Three lower bounds compared for a particle on the 4-sphere

(a) A particle on the unit 4-sphere has H = −∇² + V with V = 4 cos θ + 10 cos²θ (ħ²/2m = 1), where θ is the angle from a pole. E₀ is its lowest energy. Bound E₀ by a solvable potential, by a factorization and by Temple's inequality.
(b) As in (a), with V = 4 cos θ + 16 cos²θ.

Bounds are rounded outwards (lower ones down, upper ones up), and energy variances are rounded up. Gaps, percentages and ratios of misses come from the rounded numbers as printed.

(a) The ground state has no node, so work among functions of θ alone. Here ∇²ψ = ψ″ + 3ψ′ cot θ, with weight sin³θ. With c = cos θ ∈ [−1, 1], V = 10c² + 4c.

Without V, level n is n(n + 3). Since
  V + 2/5 = 10c² + 4c + 2/5 = 10(c + 1/5)² ≥ 0
min–max gives E₀ ≥ −2/5.

For real W(θ), integrating ‖ψ′ + Wψ‖² by parts gives H = A†A + U, with A = d/dθ + W and U = V + div W − W², where div W = W′ + 3W cot θ. As A†A ≥ 0, E₀ ≥ inf U, and a number lies under U if the difference can be written with no negative term. With W = (bc + a) sin θ, U = b²c⁴ + 2abc³ + (a² − b² + 5b + 10)c² + (−2ab + 4a + 4)c − a² − b, and inf U is largest near a = −0.581 and b = −1.59. For W = (−8c/5 − 29/50) sin θ,
  div W = −8c² − 58c/25 + 8/5 and W² = −64c⁴/25 − 232c³/125 + 5559c²/2500 + 232c/125 + 841/2500
  U = 64c⁴/25 + 232c³/125 − 559c²/2500 − 22c/125 + 3159/2500
  U − 121/100 = (64/25)(c² + 29c/80 − 1/8)² + (2/25)(c + 7/20)² + 19/5000 ≥ 0
so E₀ ≥ 121/100 = 1.21.

Let E₁ be the next level in this sector. Without V, level n is n(n + 3). Since
  V + 2/5 = 10c² + 4c + 2/5 = 10(c + 1/5)² ≥ 0
min–max gives E₁ ≥ 4 − 2/5 = 18/5. If E₁ ≥ ρ, then (H − E₀)(H − ρ) ≥ 0, so a state of mean energy η < ρ and variance σ² gives Temple's bounds η − σ²/(ρ − η) ≤ E₀ ≤ η.

For ψ = 1 − c/2 − c²/2, (H − 1)ψ = −5c⁴ − 7c³ + 7c²/2 + 5c/2. Averaging over the normalized measure, ⟨cⁿ⁺²⟩/⟨cⁿ⟩ = (n + 1)/(n + 5) and odd moments vanish, so ⟨c²⟩ = 1/5, ⟨c⁴⟩ = 3/35, ⟨c⁶⟩ = 1/21 and ⟨c⁸⟩ = 1/33. Then
  ‖ψ‖² = ⟨c⁴/4 + c³/2 − 3c²/4 − c + 1⟩ = 3/140 − 3/20 + 1 = 61/70
  (ψ, (H − 1)ψ) = ⟨5c⁶/2 + 6c⁵ − 13c⁴/4 − 10c³ + 9c²/4 + 5c/2⟩ = 5/42 − 39/140 + 9/20 = 61/210
  ‖(H − 1)ψ‖² = ⟨25c⁸ + 70c⁷ + 14c⁶ − 74c⁵ − 91c⁴/4 + 35c³/2 + 25c²/4⟩ = 25/33 + 2/3 − 39/20 + 5/4 = 239/330
so η = 1 + (61/210)/(61/70) = 4/3 and σ² = (239/330)/(61/70) − (1/3)² = 4348/6039. Thus E₀ ≥ 4/3 − (4348/6039)/(18/5 − 4/3) = 11586/11407 > 1.015.

So 1.210 ≤ E₀ ≤ 1.334, a gap of 7.3% of the zero-point energy (1.70). Numerically (uncertified) E₀ ≈ 1.2997. On the same scale the lower bounds −0.400, 1.210 and 1.015 miss it by 100%, 5.3% and 17%, and the upper by 2.0%. Here the factorization comes 0.2847/0.0897 ≈ 3.2 times closer than Temple's inequality.

(b) With c = cos θ ∈ [−1, 1], V = 16c² + 4c.

Without V, level n is n(n + 3). Since
  V + 1/4 = 16c² + 4c + 1/4 = 16(c + 1/8)² ≥ 0
min–max gives E₀ ≥ −1/4.

With W = (bc + a) sin θ, U = b²c⁴ + 2abc³ + (a² − b² + 5b + 16)c² + (−2ab + 4a + 4)c − a² − b, and inf U is largest near a = −0.488 and b = −2.33. For W = (−117c/50 − 49/100) sin θ,
  div W = −117c²/10 − 49c/25 + 117/50 and W² = −13689c⁴/2500 − 5733c³/2500 + 10471c²/2000 + 5733c/2500 + 2401/10000
  U = 13689c⁴/2500 + 5733c³/2500 − 1871c²/2000 − 633c/2500 + 20999/10000
  U − 101/50 = (c − 1/4)²[(13689/2500)(c + 215/468)² + 393/20000] + (1/16)(c + 4/25)² + 3101/640000 ≥ 0
so E₀ ≥ 101/50 = 2.02.

Without V, level n is n(n + 3). Since
  V + 1/4 = 16c² + 4c + 1/4 = 16(c + 1/8)² ≥ 0
min–max gives E₁ ≥ 4 − 1/4 = 15/4.

For ψ = 1 − c/4 − 3c²/4, (H − 2)ψ = −12c⁴ − 7c³ + 9c² + 7c/2 − 1/2. Averaging over the normalized measure, ⟨cⁿ⁺²⟩/⟨cⁿ⟩ = (n + 1)/(n + 5) and odd moments vanish, so ⟨c²⟩ = 1/5, ⟨c⁴⟩ = 3/35, ⟨c⁶⟩ = 1/21 and ⟨c⁸⟩ = 1/33. Then
  ‖ψ‖² = ⟨9c⁴/16 + 3c³/8 − 23c²/16 − c/2 + 1⟩ = 27/560 − 23/80 + 1 = 213/280
  (ψ, (H − 2)ψ) = ⟨9c⁶ + 33c⁵/4 − 17c⁴ − 95c³/8 + 17c²/2 + 29c/8 − 1/2⟩ = 3/7 − 51/35 + 17/10 − 1/2 = 6/35
  ‖(H − 2)ψ‖² = ⟨144c⁸ + 168c⁷ − 167c⁶ − 210c⁵ + 44c⁴ + 70c³ + 13c²/4 − 7c/2 + 1/4⟩ = 48/11 − 167/21 + 132/35 + 13/20 + 1/4 = 2501/2310
so η = 2 + (6/35)/(213/280) = 158/71 and σ² = (2501/2310)/(213/280) − (16/71)² < 1.38. Thus E₀ ≥ 158/71 − 1.38/(15/4 − 158/71) > 1.320.

So 2.020 ≤ E₀ ≤ 2.226, a gap of 8.6% of the zero-point energy (2.40). Numerically (uncertified) E₀ ≈ 2.1547. On the same scale the lower bounds −0.250, 2.020 and 1.320 miss it by 100%, 5.6% and 35%, and the upper by 3.0%. Here the factorization comes 0.8347/0.1347 ≈ 6.2 times closer than Temple's inequality.